Bounds from closed walks for the Hubbard model on the trimerized chain at n = 1

Spin-½ electrons move on an infinite one-dimensional lattice with sites A, B and C in each cell. Each cell's bonds, with the far end's cell offset in brackets, are of two types:
  α (in trimers): A–B, B–C, with t = 1
  β (between trimers): C–A(1), with t = 0.7
Each site has two bonds.

  H = −Σ_bonds t T_ij + Σ_sites U d_i,

with T_ij = Σ_σ (c†_iσ c_jσ + h.c.), n_i = n_i↑ + n_i↓ and d_i = n_i↑ n_i↓. Here U = 4. There is n = 1 electron per site, and e is the ground-state energy per site. What do closed walks prove about e and ⟨d⟩?

Bounds are rounded outwards (lower ones down, upper ones up), and quadrature weights so that they add up to 1. Gaps come from the printed bounds, as does the percentage after “at least”, which is rounded down.

The Langer–Mattis bound. The lattice is bipartite, so averaging over particle–hole conjugation makes every ⟨n_iσ⟩ = ½. Then b_iσ = (2n_i,−σ − 1)c_iσ has {b, b†} = 1 and ⟨{c, b†}⟩ = 0, so c and b obey Pauli's principle as two orbitals would. Since d = (c†b + b†c)/4 + n_σ/2, H is quadratic in them apart from U/4 per site, and a level ε of the hopping matrix gives the block [[ε, 0.5], [0.5, 0]] for each spin. Filling the negative levels gives
  e ≥ 1 − avg √(ε² + 1),
where avg is the mean over that matrix's spectrum. The Fermi sea in a staggered magnetic field ±Δ has ⟨d_i⟩ = ¼ − m_i², m_i being its staggered shift of ⟨n_i↑⟩. With |U|m² ≥ 2Δm − Δ²/|U|,
  e ≤ 1 + Δ²/4 − avg √(ε² + Δ²).

At wave number k the levels solve ε³ − 2.49ε + 1.4 cos k = 0. Let w count the walks of j steps to each site, weighted by the product of their t. Then Σw², averaged over the start, is M_2j = avg ε^2j.
  From A (and likewise C), by j:
    1: 1 on B; 0.7 on C(−1). Σw² = 1.49.
    2: 1.49 on A; 1 on C; 0.7 on B(−1). Σw² = 3.7101.
    3: 2.49 on B; 1.743 on C(−1); 0.7 on A(−1), A(1). Σw² = 10.218149.
    4: 3.7101 on A; 2.98 on C; 2.443 on B(−1); 0.7 on B(1); 0.49 on C(−2). Σw² ≈ 29.344.
    5: 6.6901 on B; 5.04007 on C(−1); 2.786 on A(−1), A(1); 0.7 on C(1); 0.49 on B(−2). Σw² ≈ 86.413.
  From B, by j:
    1: 1 on A, C. Σw² = 2.
    2: 2 on B; 0.7 on C(−1), A(1). Σw² = 4.98.
    3: 2.49 on A, C; 0.7 on B(−1), B(1). Σw² = 13.3802.
    4: 4.98 on B; 2.443 on C(−1), A(1); 0.7 on A(−1), C(1). Σw² = 37.716898.
    5: 6.6901 on A, C; 3.143 on B(−1), B(1); 0.49 on C(−2), A(2). Σw² ≈ 109.75.
    6: 13.3802 on B; 7.82607 on C(−1), A(1); 3.486 on A(−1), C(1); 0.49 on B(−2), B(2). Σw² ≈ 326.31.
Carried on to j = 6, this gives M_2 = (2 × 1.49 + 2)/3 = 1.66, M_4 = (2 × 3.7101 + 4.98)/3 = 4.1334, M_6 = 11.272166, M_8 ≈ 32.135, M_10 ≈ 94.193 and M_12 ≈ 281.37. Numbers marked ≈ are rounded from exact fractions, which the later steps use.

In x = ε², the square root has negative even derivatives and positive odd ones. So Gauss's quadrature overestimates its mean, and Radau's, with an extra node at x = 0, underestimates it.
  One Gauss node, at M_2: e ≥ 1 − √(1.66 + 1) ≥ −0.6310.
  One Radau node, at M_4/M_2 = 2.49 with weight M_2²/M_4 = 2/3, and Δ = 1.6: 1 + 0.64 − (1/3) × 1.6 − (2/3)√(2.49 + 2.56) gives e ≤ −0.3914.
More nodes are zeros of the orthogonal polynomials P_(j+1) = εP_j − a_j P_(j−1), with a_j = 1.66, 0.83, 4900/6889, 326787/344450, 0.83, 203350/326787. An equation with ≈ has rounded coefficients, and the nodes solve the exact one. Each sum is of weight × square root, and its bound is certified from unrounded values.
  Gauss, to M_6: x² − 3.2013x + 1.1807 ≈ 0 at 0.42534 and 2.77594; 0.47475 × 1.19388 + 0.52525 × 1.94318 ≈ 1.58745, so e ≥ −0.5875.
  Radau, to M_8, Δ = 1.6: x² − 4.15x + 3.543 ≈ 0 at 1.20174 and 2.94826; 0.22225 × 1.60000 + 0.36244 × 1.93952 + 0.41531 × 2.34697 ≈ 2.03328, so e ≤ −0.3932.
  Gauss, to M_10: 10000x³ − 49800x² + 62001x − 9800 = 0 at 0.184348, 1.739390 and 3.056262; 0.333334 × 1.088278 + 0.333333 × 1.655110 + 0.333333 × 2.014016 ≈ 1.585801, so e ≥ −0.5859.
  Radau, to M_12, Δ = 1.6: x³ − 5.6023x² + 8.7825x − 3.1847 ≈ 0 at 0.51790, 1.98239 and 3.10198; 0.15386 × 1.60000 + 0.23691 × 1.75439 + 0.31487 × 2.13129 + 0.29436 × 2.37949 ≈ 2.03331, so e ≤ −0.3933.
Walks of 16, 24 or 32 steps give −0.5858 ≤ e ≤ −0.3933, in <0.1 s. By Radau's rule the lower formula is at most −0.5857.

Anderson's bound instead spreads one cell of H − μN over equivalent terms of an operator h on the sites A0 B0 C0 A1 B1 C1, numbered from 1, and takes its lowest level over all particle numbers. Sites are named by position, so B1 is site B of cell 1. The best weights, at μ = 2.23, round to
  h = −0.6(T_12 + T_56)/2 − 1.4(T_23 + T_45)/2 − 0.7 T_34 + 0.32(d_1 + d_6)/2 + 7.68(d_3 + d_4)/2 + 4(d_2 + d_5)/2 − 0.39(n_1 + n_6)/2 − 4.07(n_3 + n_4)/2 − 2.23(n_2 + n_5)/2.
With 0, 1, 2, … electrons the lowest levels are about 0.00, −3.00, −5.31, −6.65, −7.76, −8.01, −8.244, −8.240, −8.220, −7.34, −6.23, −4.15, −1.38. The proved minimum gives e ≥ [−8.2440 + 2.23 × 3]/3 = −0.5180.
Below, U varies, and the best bounds' gap is relative to |upper bound|.
U | Langer–Mattis | cluster | upper bound | gap
1 | −0.9469 | −0.9738 | −0.9017 | 5.0%
2 | −0.7947 | −0.7823 | −0.6707 | 17%
4 | −0.5858 | −0.5180 | −0.3933 | 32%
8 | −0.3659 | −0.2884 | −0.2047 | 41%
16 | −0.2001 | −0.1494 | −0.1034 | 44%
The cluster is better at U = 2, 4, 8 and 16. At large U the two formulas tend to −3.32/|U| and −1.66/|U|.

At U = 4, a matrix-product state of bond dimension 100 improves the upper bound to −0.4903, so at least 50% of the gap between the two 32-step bounds lies on the upper side. Thus −0.5180 ≤ e ≤ −0.4903. The lower bound comes from the cluster, as worked above. Since e is concave in U with slope ⟨d⟩, the chord to U = 8 gives ⟨d⟩ ≥ (−0.2884 + 0.4903)/4 ≥ 0.050, and that to U = 2 gives ⟨d⟩ ≤ (−0.4903 + 0.7823)/2 ≤ 0.146. Uncertified, the lower formula's slope is 0.082, and the best trial state has 0.088.